Is there a gap in a qubit chain with the move 0001 ↔ 0010?

Each site of an infinite chain has the states |0⟩, |1⟩, and H = Σhᵢ, where hᵢ acts on 4 consecutive sites as P₁ + P₂, with orthogonal projectors on
P₁: 2|0001⟩ − |0010⟩
P₂: the span of |0110⟩, |0111⟩, |1110⟩
Bound Δ, the infimum of the positive spectrum over all finite defects and domain walls between zero-energy states.

All bounds are rounded outwards (lower ones down, upper ones up). The percentage width comes from the printed bounds.

The moves conserve the count N(1). Up to period 3, the repeating patterns on which no term acts are 0, 1 and 01.

Upper bounds. H maps a finite defect in such patterns only to other shapes and positions of it, and any positive level among these is at least Δ (z is the Bloch phase per step, tried at ±1). A search of hundreds of defects for low levels gave these examples:
- …111 000 111… and …111 0010 111… form a closed class, which stays in place. On it 5H = [[14,−2], [−2,11]]. Here the lowest level is 2.
- …000 1 000… only hops, in steps of 1. On it 5H = 5 − 2z − 2z⁻¹. At z = 1 this is 1/5.
- …1010 0101… and …1010 001 1010… form a closed class, which stays in place. On it 5H = [[1,−2], [−2,9]]. Here the lowest level is (5 − 2√5)/5 ≤ 0.1056.
- …1010 00011 000… reaches more than 1000 shapes. Keeping 3, 10, 40, 200, 1000 of them, always adding the narrowest neighbour (widths up to 5, 7, 11, 22, 47), and minimizing ⟨H²⟩/⟨H⟩, which ignores zero modes, gives Δ ≤ 0.774, 0.176, 0.0169, 0.0157196, 0.0157196.

On 5 sites, h₁+h₂ splits the strings on which it acts into connected classes:
00001 00010 00100: [[4,−2,0], [−2,5,−2], [0,−2,1]]/5, eigenvalues 0, 3/5, 7/5
00011 00101 (and 1 more with this spectrum): [[4,−2], [−2,1]]/5, eigenvalues 0, 1
00110 (and 9 more with this spectrum): 1
01110: 2

On 7 sites, h₁+h₂+h₃+h₄ has these lowest classes:
0000001 0000010 0000100 0001000 0010000: [[4,−2,0,0,0], [−2,5,−2,0,0], [0,−2,5,−2,0], [0,0,−2,5,−2], [0,0,0,−2,1]]/5, characteristic polynomial x(25x² − 40x + 11)(25x² − 60x + 31), eigenvalues 0, (4 − √5)/5, (6 − √5)/5, (4 + √5)/5, (6 + √5)/5
0000011 0000101 0000110 0001001 0001010 0010001 0010010: [[4,−2,0,0,0,0,0], [−2,5,0,−2,0,0,0], [0,0,9,0,−2,0,0], [0,−2,0,5,0,−2,0], [0,0,−2,0,5,0,−2], [0,0,0,−2,0,5,−2], [0,0,0,0,−2,−2,2]]/5, eigenvalues 0.0157, 0.346, 0.710, 1, …
0000111 0001011 0010011: [[9,−2,0], [−2,5,−2], [0,−2,1]]/5, characteristic polynomial (x − 1)(25x² − 50x + 1), eigenvalues (5 − 2√6)/5, 1, (5 + 2√6)/5
0001100 0010100 (and 3 more with this spectrum): [[9,−2], [−2,1]]/5, characteristic polynomial 5x² − 10x + 1, eigenvalues (5 − 2√5)/5, (5 + 2√5)/5
0100001 0100010 0100100 (and 2 more with this spectrum): [[4,−2,0], [−2,5,−2], [0,−2,1]]/5, eigenvalues 0, 3/5, 7/5
1000001 1000010 1000100 1001000: [[4,−2,0,0], [−2,5,−2,0], [0,−2,5,−2], [0,0,−2,1]]/5, characteristic polynomial x(x − 1)(25x² − 50x + 17), eigenvalues 0, (5 − 2√2)/5, 1, (5 + 2√2)/5

Lower bounds. Let εₘ be the least nonzero level of m consecutive terms with open ends. Terms more than 3 apart commute, so their products are ≥ 0, and ‖h‖ ≤ 1. Squaring the block and adding its translates, as Knabe did, then gives Δ ≥ (mεₘ − 3²)/(m − 3), which no length below makes positive. More flexibly, a semidefinite program makes Σᵢⱼhᵢhⱼ/(m − |i − j|) − γΣhᵢ/m + Y⊗1 − 1⊗Y ≥ 0 on the block, where Y acts on the excited states of m − 1 terms, within each class of strings that they connect. Over all translates Y cancels and only distant products are missing, so H² ≥ γH and Δ ≥ γ.
m | largest matrix | εₘ ≥ | in the class of | unknowns in Y | γ | seconds
4 | 7 | 0.0157 | 0000011 | 50 | fails (≈ −0.20) | 0.08
5 | 12 | 0.0157 | 10000011 | 147 | fails (≈ −0.053) | 0.1
6 | 18 | 0.0157 | 010000011 | 398 | 0.00861 | 2
7 | 30 | 0.0157 | 1010000011 | 1023 | 0.0157195 | 5
8 | 55 | 0.0157 | 00000000011 | – | not run | 0.3
9 | 88 | 0.0157 | 000000000011 | – | not run | 0.6

What mattered at m = 7. Each version of that inequality is limited by a worst block state (uncertified), whose products at distance 0, 1, … add up to about the best γ, in units of its energy. With Y = 0 it has ≈0, ≈0, ≈0, 8, 49, ≈0, 43% of its energy on successive terms, whereas Y forces equal shares.
version | % of its energy in the leading parts of h | products by distance | γ
Y = 0 | P₁: 58, P₂: 42 | 1.000, −0.177, −1.140, −0.028, ≈0, ≈0, ≈0 | none
no products beyond distance 3 | P₁: 67, P₂: 33 | 1.000, −0.090, −0.628, −0.285 | none
full | P₁: 59, P₂: 41 | 1.0000, −0.1726, −0.8023, −0.0093, ≈0, ≈0, ≈0 | 0.0157195

So 0.0157195 ≤ Δ ≤ 0.0157196, a width of under 0.001% of the upper bound.